Carrying a lower bound's operators from one geometry to the next: the valence electrons of SH⁺ at 1.37 Å

SH⁺, with its nuclei 1.37 Å apart along z. We keep 6 electrons in 5 atom-centred combinations of ROHF/cc-pVDZ orbitals of the triplet, and freeze the other 10. They are 1 = s(S), 2 = sp(S→H), 3 = s(H), 4 = px(S), 5 = py(S).

Let a_p and b_p remove an up and a down electron from orbital p, and E_pq = a_p†a_q + b_p†b_q. Then H = Σ h_pq E_pq + ½ Σ (pq|rs) (E_pq E_rs − δ_qr E_ps) is defined by these rounded integrals, with h_pq = h_qp and (pq|rs) = (qp|rs) = (rs|pq). Any others are set to zero. That can drop small repulsion integrals. With that and the rounding, this H is only a model of the active space. Energies are in millihartree.
h11 = −3326, h22 = −3167, h33 = −2489, h44 = −2952, h55 = −2952, h12 = −250, h13 = −87, h23 = −361
(11|11) = 581, (11|22) = 468, (11|33) = 286, (11|44) = 491, (11|55) = 491, (22|22) = 613, (22|33) = 436, (22|44) = 482, (22|55) = 482, (33|33) = 792, (33|44) = 324, (33|55) = 324, (44|44) = 508, (44|55) = 452, (55|55) = 508
(12|12) = 56, (13|13) = 8, (14|14) = 98, (15|15) = 98, (23|23) = 18, (24|24) = 47, (25|25) = 47, (34|34) = 3, (35|35) = 3, (45|45) = 28
(11|12) = −33, (11|13) = 21, (11|23) = −15, (22|12) = 63, (22|13) = −5, (22|23) = 33, (33|12) = 52, (33|13) = −44, (33|23) = 40, (44|12) = 27, (44|13) = 2, (44|23) = 4, (55|12) = 27, (55|13) = 2, (55|23) = 4
(12|13) = −16, (12|23) = 16, (13|23) = −4, (14|24) = 33, (15|25) = 33

E₀ is the lowest energy of this finite-basis H for 6 electrons with total spin 1. ⟨H⟩ is linear in the moments γ_pq = ⟨E_pq⟩ and Γ(pq|rs) = ⟨E_pq E_rs⟩ − δ_qr γ_ps, the spin-free one- and two-electron reduced density matrices (RDMs). As H is real, we can take the state to be real, with γ_pq = γ_qp and Γ(pq|rs) = Γ(rs|pq) = Γ(qp|sr). Minimizing ⟨H⟩ over all values of the moments that meet a chosen set of necessary conditions is a semidefinite program, and gives a lower bound (the variational 2-RDM method, or bootstrap).

Our operators are the excitations E_pq, the triplet excitations M_pq = √6 b_p†a_q, the singlet pairs S_pq = b_q a_p + b_p a_q, the triplet pairs T_pq = √6 a_q a_p, the hole pairs S† and T†, and c_p = √2 a_p and c†. The square roots only clear fractions. Averaging a state over all directions of its spin leaves γ and Γ unchanged, so we always do so, for trial states too. Then γ and Γ determine the averages of our operators' products. Normal ordering gives
⟨M_pq†M_rs⟩ = 3δ_pr γ_qs − Γ(qp|rs) − 2Γ(qs|rp)
⟨S_pq†S_rs⟩ = Γ(pr|qs) + Γ(ps|qr)
⟨T_pq†T_rs⟩ = Γ(pr|qs) − Γ(ps|qr)
For holes, add 2δ_pq w_rs + 2δ_rs w_pq − δ_ps w_rq − δ_rq w_ps to each Γ(pq|rs), where w = δ − γ.

The N-representability conditions that we impose are:
- Sum rules, two for the number of electrons and one for the total spin: Σ γ_pp = 6, Σ_r Γ(pq|rr) = 5γ_pq and Σ Γ(pq|qp) = −10.
- Box bounds: 0 ≤ γ_pp ≤ 2, 0 ≤ Γ(pp|qq) ≤ 4, and any other γ is within ±1 and Γ within ±2.
- ⟨A†A⟩ ≥ 0 for each single operator A above.
- The square O†O has ⟨O†O⟩ ≥ 0 for every real combination O of the operators in a chosen basis, so that their moment matrix ⟨A†B⟩ is positive semidefinite. It has a block for each type of operator, and the constant 1 counts as type E. Complete blocks give the P (S, T), Q (S†, T†) and G (E, M) conditions.

This H is small enough to diagonalize, so we do that first. To make a trial state, we take the main kets of the exact lowest state, and optimize and round their amplitudes. This trial state, which we don't normalize, gives an upper bound. In its kets, pq creates the singlet pair a_p†b_q† + a_q†b_p†, pp creates a_p†b_p†, and a lone p creates a_p†.
ψ = 50|11 23 4 5⟩ + 48|11 22 4 5⟩ + 30|11 33 4 5⟩ + 3|11 24 3 5⟩ − 3|11 25 3 4⟩ − 2|12 33 4 5⟩ − 2|22 33 4 5⟩ + |14 22 3 5⟩ − |14 33 2 5⟩ − |15 22 3 4⟩
Its energy is U ≈ −12545.162, and its correlation energy, counted from the determinant of its most occupied natural orbitals, is 19.2. The orbitals hold 2.00, 1.18, 0.82, 1.00 and 1.00 electrons. By the gap we mean U minus the lower bound, and by a gain or loss a rise or fall of the lower bound. We also solve with complete blocks beforehand, and use that bound and E₀ to judge our progress and decide when to stop.

We start from 46 operators, and add 6 by a quick search that, after each solve, takes the candidate with the highest estimated gain per operator. That gives this basis:
Complete blocks: E, T, T†
Block S: S23, S33
Block S†: S11†, S22†, S44†, S55†
The bound is then −12572.67.

At each step we look for single operators or small groups that would rule out the current minimizer, and shortlist them, mainly by cheap estimates that use ψ. We try each candidate by solving again, and keep the one that raises the bound most per operator. Those that we show or work through are picked afterwards: the winner, and a sample that favours large gains and violations. Choices are made before rounding, and ties or very near ties are broken arbitrarily. Gains, losses and computed bounds follow from the rounded gaps, so a very small gain or loss shows as zero. Moments, matrix entries, weights and other diagnostics are each rounded from unrounded values, so they can disagree in the last digits, or show as zero when small. Numbers are computed in floating point unless they are called proved. Proved bounds are rounded outwards, and the windows between them come from the printed numbers, as do percentages. By the minimizer we mean the optimal moments, taken near their analytic centre if they aren't unique.

In tables, O combines the new operators, and perhaps some already in the basis, so that its square has a negative average at the minimizer.

Steps 1 and 2, showing only what we keep:
step | gap | add | O | ⟨O†O⟩ | in ψ | gain
1 | 27.51 | S12† | S12† + S44† | −0.26 | 0.001 | 5.73
2 | 21.78 | S23†, S33† | S23† + 0.9 S22† + 0.7 S33† | −0.49 | 0.10 | 9.81

The dual solution is a certificate: it writes ⟨H⟩ as the bound plus nonnegative terms, such as weighted squares. A term's slack is its value in ψ, so the slacks add up to the gap and show where the bound, or ψ, falls short. In a tight certificate, an operator's square can therefore have a large weight only if the operator nearly annihilates ψ. A certificate's split into squares isn't unique, so squares that we quote in different places can come from different splits. If a square averages to −v at the minimizer, forcing it up to zero should raise the bound by about kv²/2, where k is its stiffness. A new operator often gains more than that, since it allows other squares too. One extra solve gives the stiffness of every square: 1/k = gᵀ(∇²Φ)⁻¹g, where g is the gradient of that average with respect to the independent moments, and Φ = −μ Σ log det is the interior-point solver's barrier, summed over the blocks and scalar inequalities, at the central path's point with μ = gap/200.

Step 3. The gap is 11.97. We try 15 candidates, and show 9.
Slack in each block or other part of the certificate, leaving out any that rounds to zero: single operators 0.2, E 6.8, S 0.7, S† 1.7, T 1.2, T† 1.4.
(a) The minimizer has Γ(11|13) = −0.013 (0.005 in ψ; coefficient 42 in ⟨H⟩, counting every term with this moment) and Γ(11|11) = 1.980 (1.996 in ψ). For A = S13† and B = S11†,
⟨A†A⟩ = 2 − γ11 − γ33 + Γ(11|33) + Γ(13|31) = 0.005
⟨A†B⟩ = −2γ13 + 2Γ(11|13) = −0.030, ⟨B†B⟩ = 4 − 4γ11 + 2Γ(11|11) = 0.025
So O = A + 0.7B has ⟨O†O⟩ = −0.025, against 0.0001 in ψ.
Adding S13† would give the enlarged matrix the lowest eigenvalue −0.029, whose eigenvector's square has stiffness 1600, which suggests a gain of 0.67. It gains 1.09.
(b) The minimizer has Γ(35|35) = −0.023 (0.000 in ψ; coefficient 3 in ⟨H⟩), Γ(25|35) = 0.022 (0.000 in ψ; coefficient 0 in ⟨H⟩), Γ(33|33) = 0.214 (0.237 in ψ), Γ(22|33) = 0.63, Γ(23|32) = 0.61, Γ(23|33) = 0.364 and Γ(55|55) = 0.013. For O = S33 + 0.9 S55 − 0.6 S23,
⟨O†O⟩ = 2Γ(33|33) + 1.62Γ(55|55) + 0.36[Γ(22|33) + Γ(23|32)] + 3.6Γ(35|35) − 2.4Γ(23|33) − 2.16Γ(25|35) = 0.428 + 0.021 + 0.446 − 0.083 − 0.874 − 0.048 = −0.110, against 0.008 in ψ.
Adding S55 would give eigenvalue −0.051 and stiffness 95, so we expect 0.12. It gains 0.16.
(c) The minimizer has Γ(23|23) = 0.318 (0.38 in ψ; coefficient 18 in ⟨H⟩), Γ(22|23) = 0.601 (0.588 in ψ; coefficient 66 in ⟨H⟩), Γ(22|22) = 0.57, Γ(22|33) = 0.627 and Γ(23|32) = 0.611. For O = S23 − 0.7 S33 − 0.6 S22,
⟨O†O⟩ = [Γ(22|33) + Γ(23|32)] + 0.98Γ(33|33) + 0.72Γ(22|22) − 2.8Γ(23|33) − 2.4Γ(22|23) + 1.68Γ(23|23) = 1.238 + 0.210 + 0.410 − 1.019 − 1.442 + 0.534 = −0.069, against 0.012 in ψ.
Adding S22 would give eigenvalue −0.037 and stiffness 780, so we expect 0.53. It gains 0.94.
Gains from other candidates: M11 and M13 → 0.14; M22 and M32 → 1.22; M22 and M33 → 0.63; S11 → 0.58; S12 → 0.50; S44 → 0.16.
We keep S13†, which puts a singlet pair into s(S) and s(H). Since S13† puts an electron into the nearly full s(S), it nearly annihilates ψ, and its square averages to only 0.0005 there. The new certificate has S13† in the square of S11† + 0.68 S44† + 0.68 S55† + 0.56 S13† − 0.25 S12† + …, with weight 44, and its cross terms with S13† supply −12 of the coefficient −30 of Γ(11|23) in ⟨H⟩.

Steps 4 to 8, showing only what we keep:
step | gap | add | O | ⟨O†O⟩ | in ψ | gain
4 | 10.88 | S11 | S33 − 0.6 S23 + 0.06 S11 | −0.015 | 0.013 | 0.89
5 | 9.99 | S22 | S23 − 0.7 S22 − 0.6 S33 | −0.040 | 0.019 | 0.68
6 | 9.31 | M22, M33 | M22 + M33 | −0.053 | 0.042 | 0.84
7 | 8.47 | S13 | S33 − 0.6 S23 − 0.1 S13 + 0.04 S11 | −0.0045 | 0.0060 | 0.39
8 | 8.08 | M13, M23, M44, M55 | M23 − 0.6 M22 + 0.5 M13 + 0.1 M55 + 0.06 M44 | −0.025 | 0.035 | 1.66

With 13 operators added, the gap is 6.42. We stop here, and accept this gap against the 3.39 that complete blocks would leave. We try removing each operator in turn, and drop 21 that add little. We keep these, with a gap of 6.61:
Block E: all but E11, E13, E21, E44, E45, E54 and E55
Block M: M13, M22, M23, M33, M44, M55
Block S: S11, S13, S22, S23, S33
Block S†: S11†, S12†, S13†, S22†, S23†, S33†, S44†, S55†
Block T†: all but T12†, T13†, T23† and T45†

The sum-of-squares certificate for the conditions that we chose, rounded to rational numbers and verified in exact arithmetic, proves E₀ ≥ −12551.78. These are some of its main squares:
weight | operator | slack
135 | E33 + 0.5 E12 + 0.45 E22 − 1.56 + … | 0.4
111 | S23 − 0.73 S22 − 0.45 S33 + 0.09 S13 + … | 0.6
97 | M23 − 0.71 M22 + 0.16 M13 − 0.08 M33 + … | 1.5
61 | S33† + 0.7 S23† − 0.47 S22† + 0.1 S44† + … | 0.02
The sum E22 + E33 counts the electrons in sp(S→H) and s(H) together, and that number fluctuates much less than its parts: its variance is 0.0036 in ψ, against 0.39 for E33 alone.
The operator S23 − 0.8 S22 takes an electron from the antibonding combination of s(H) and sp(S→H), φ3 − 0.8φ2 (where φ_p is orbital p), which holds only 0.03 electrons. So its square averages to only 0.045 in ψ, against 1.2 for S23 alone.
The operator M23 − 0.8 M22 takes an electron from the antibonding combination of s(H) and sp(S→H), φ3 − 0.8φ2, which holds only 0.03 electrons. So its square averages to only 0.067 in ψ, against 0.72 for M23 alone.

With the trial state, we have proved −12551.78 ≤ E₀ ≤ −12545.16, a window of 6.62, or 34% of ψ's correlation energy. Our earlier diagonalization gave E₀ ≈ −12545.37, so the lower bound is off by 6.41 and the upper by 0.21.

The next geometry: the valence electrons of SH⁺ at 1.60 Å. We number each geometry's orbitals to match the last as well as we can, by their names, integrals and mean-field density, and carry each operator over by those numbers. H now has these integrals:
h11 = −3336, h22 = −3068, h33 = −2298, h44 = −2910, h55 = −2910, h12 = −230, h13 = −79, h23 = −239
(11|11) = 571, (11|22) = 471, (11|33) = 265, (11|44) = 495, (11|55) = 495, (22|22) = 580, (22|33) = 385, (22|44) = 469, (22|55) = 469, (33|33) = 756, (33|44) = 292, (33|55) = 292, (44|44) = 508, (44|55) = 451, (55|55) = 508
(12|12) = 70, (13|13) = 5, (14|14) = 102, (15|15) = 102, (23|23) = 14, (24|24) = 40, (25|25) = 40, (34|34) = 2, (35|35) = 2, (45|45) = 28
(11|12) = −34, (11|13) = 15, (11|23) = −14, (22|12) = 62, (22|23) = 20, (33|12) = 55, (33|13) = −30, (33|23) = 26, (44|12) = 22, (44|13) = 2, (55|12) = 22, (55|13) = 2
(12|13) = −13, (12|23) = 15, (13|23) = −2, (14|24) = 27, (15|25) = 27

As before, we first diagonalize H, solve with complete blocks, and make a trial state:
ψ = 100|11 23 4 5⟩ + 93|11 22 4 5⟩ + 47|11 33 4 5⟩ + 9|11 24 3 5⟩ − 9|11 25 3 4⟩ − 4|13 22 4 5⟩ − 4|22 33 4 5⟩ − 3|12 33 4 5⟩
Its energy is U ≈ −12185.446, and its correlation energy, counted from the determinant of its most occupied natural orbitals, is 26. The orbitals hold 2.00, 1.23, 0.77, 1.00 and 1.00 electrons.

With the same 44 operators, the bound is −12192.19 and the gap is 6.74. This is what removing some of them would lose, for the last H and for this one:
operator | loss before | loss now
E32 | 0.35 | 0.44
E34 | 16.75 | 11.97
E41 | 0.13 | 0.02
E42 | 3.18 | 1.09
M13 | 1.91 | 2.46
M55 | 2.43 | 2.50
S13† | 145.7 | 120.4
S55† | 74.8 | 74.1
T25† | 4.84 | 4.15

Step 1. The gap is 6.74. We try 21 candidates, and show 8.
Slack by part: single operators 0.2, E 2.8, M 2.0, S 0.6, S† 0.4, T† 0.7.
Terms with most slack, taking at most one from each block: the square of M23 − 0.68 M22 − 0.17 M33 + 0.16 M13 + … with weight 59 has 1.9; the square of E15 + 0.67 E25 + 0.32 E35 + 0.25 E52 + … with weight 80 has 0.9; the square of S23 − 0.68 S22 − 0.67 S33 + 0.12 S13 + … with weight 68 has 0.5.
(a) The minimizer has Γ(11|22) = 2.41 (2.46 in ψ) and γ33 = 0.784 (0.770 in ψ). For A = T12† and B = T13†,
⟨A†A⟩ = 6 − 3γ11 − 3γ22 + Γ(11|22) − Γ(12|21) = 0
⟨A†B⟩ = −3γ23 + Γ(11|23) − Γ(12|31) = 0.032, ⟨B†B⟩ = 6 − 3γ11 − 3γ33 + Γ(11|33) − Γ(13|31) = 0
So O = A − B has ⟨O†O⟩ = −0.064, against 0 in ψ.
Adding T12† and T13† would give eigenvalue −0.032 and stiffness 17, so we expect 0.01. They gain 0.01.
(b) The minimizer has γ44 = 1.006 (1.000 in ψ) and Γ(14|41) = −1.003 (−0.999 in ψ; coefficient 102 in ⟨H⟩). For A = S14† and B = S34†,
⟨A†A⟩ = 2 − γ11 − γ44 + Γ(11|44) + Γ(14|41) = 0
⟨A†B⟩ = −γ13 + Γ(13|44) + Γ(14|43) = 0.040, ⟨B†B⟩ = 2 − γ33 − γ44 + Γ(33|44) + Γ(34|43) = 0.76
So O = A − 0.05B has ⟨O†O⟩ = −0.0021, against 0.0032 in ψ.
Adding S14† and S34† would give eigenvalue −0.0021 and stiffness 4400, so we expect 0.01. They gain 0.03, though neither helps alone.
(c) The minimizer has γ22 = 1.213 (1.233 in ψ) and Γ(23|32) = 0.62 (0.58 in ψ; coefficient 14 in ⟨H⟩). For A = M32, B = M33, C = M13 and D = M44,
⟨A†A⟩ = 3γ22 − 2Γ(22|33) − Γ(23|32) = 1.765
⟨A†B⟩ = 3γ23 − 3Γ(23|33) = 1.815, ⟨B†B⟩ = 3γ33 − 3Γ(33|33) = 1.885
⟨A†C⟩ = −3Γ(13|23) = −0.052, ⟨B†C⟩ = −3Γ(13|33) = −0.075, ⟨C†C⟩ = 3γ33 − 2Γ(11|33) − Γ(13|31) = 0.020
⟨A†D⟩ = −Γ(23|44) − 2Γ(24|43) = −0.05, ⟨B†D⟩ = −Γ(33|44) − 2Γ(34|43) = −0.31, ⟨C†D⟩ = −Γ(13|44) − 2Γ(14|43) = −0.08, ⟨D†D⟩ = 3γ44 − 3Γ(44|44) = 2.98
So O = A − B − 0.9C − 0.1D has ⟨O†O⟩ = −0.042, against 0.060 in ψ.
Adding M32 would give eigenvalue −0.026 and stiffness 1400, so we expect 0.47. It gains 0.79.
Gains from other candidates: M12 → 0.04; M21 → 0.02; S12 → 0.08; S44 and S55 → 0.05; S25† and S35† → 0.00.
We keep M32, which moves an electron from sp(S→H) to s(H) and flips its spin. The operator M32 − 1.3 M33 takes an electron from the antibonding combination of sp(S→H) and s(H), φ2 − 1.3φ3, which holds only 0.06 electrons. So its square averages to only 0.23 in ψ, against 1.9 for M32 alone. The new certificate has M32 in the square of M32 − 0.91 M33 − 0.79 M13 − 0.45 M23 + …, with weight 22, and its cross terms with M32 supply −119 of the coefficient −478 of γ23 in ⟨H⟩.

Step 2. The gap is 5.95. We try 22 candidates.
As a check, we then solve for each operator not yet in block E, with these gains: E11 → 0.22; E13 → 0.09; E21 → 0.26; E44 → 0.00; E45 → 0.00; E54 → 0.00; E55 → 0.00.
And for each not yet in block M: M11 → 0.42; M12 → 0.04; M14 → 0.00; M15 → 0.00; M21 → 0.34; M24 → 0.00; M25 → 0.00; M31 → 0.56; M34 → 0.00; M35 → 0.00; M41 → 0.00; M42 → 0.00; M43 → 0.00; M45 → 0.00; M51 → 0.00; M52 → 0.00; M53 → 0.00; M54 → 0.00.
And for each not yet in block S: S12 → 0.16; S14 → 0.00; S15 → 0.00; S24 → 0.00; S25 → 0.00; S34 → 0.00; S35 → 0.00; S44 → 0.01; S45 → 0.00; S55 → 0.01.
The best of these is also the best of our candidates. We keep M31, which moves an electron from s(S) to s(H) and flips its spin. The new certificate has M31 in the square of M32 − 0.68 M33 + 0.51 M22 − 0.07 M31 + …, with weight 38, and its cross terms with M31 supply −12 of the coefficient −60 of Γ(13|33) in ⟨H⟩.

With 2 operators added, the gap is 5.39. We stop here, and accept this gap against the 2.571 that complete blocks would leave. We try removing each operator in turn, and drop E41, E51 and S22, which add little. The gap is then 5.50.

The sum-of-squares certificate for the conditions that we chose, rounded to rational numbers and verified in exact arithmetic, proves E₀ ≥ −12190.95. These are some of its main squares:
weight | operator | slack
156 | E33 + 0.56 E22 + 0.46 E12 − 1.65 + … | 0.5
84 | S33 − 0.51 S23 − 0.09 S13 + 0.05 S11 | 0.4
48 | M23 + 0.62 M13 − 0.56 M22 − 0.34 M32 + … | 0.5
39 | M32 − 0.72 M33 + 0.27 M22 − 0.06 M31 + … | 1.1
The sum E22 + E33 counts the electrons in sp(S→H) and s(H) together, and that number fluctuates much less than its parts: its variance is 0.0041 in ψ, against 0.34 for E33 alone.

With the trial state, we have proved −12190.95 ≤ E₀ ≤ −12185.44, a window of 5.51, or 21% of ψ's correlation energy. Our earlier diagonalization gave E₀ ≈ −12185.67, so the lower bound is off by 5.28 and the upper by 0.23.

Here is a summary, with the gap that each H has if we give it the final basis, or complete blocks:
distance in Å | gap at first | added | dropped | kept | gap then | with the final basis | with complete blocks
1.37 | 27.51 | 13 | 21 | 44 | 6.61 | 6.57 | 3.39
1.6 | 6.74 | 2 | 3 | 43 | 5.50 | 5.50 | 2.571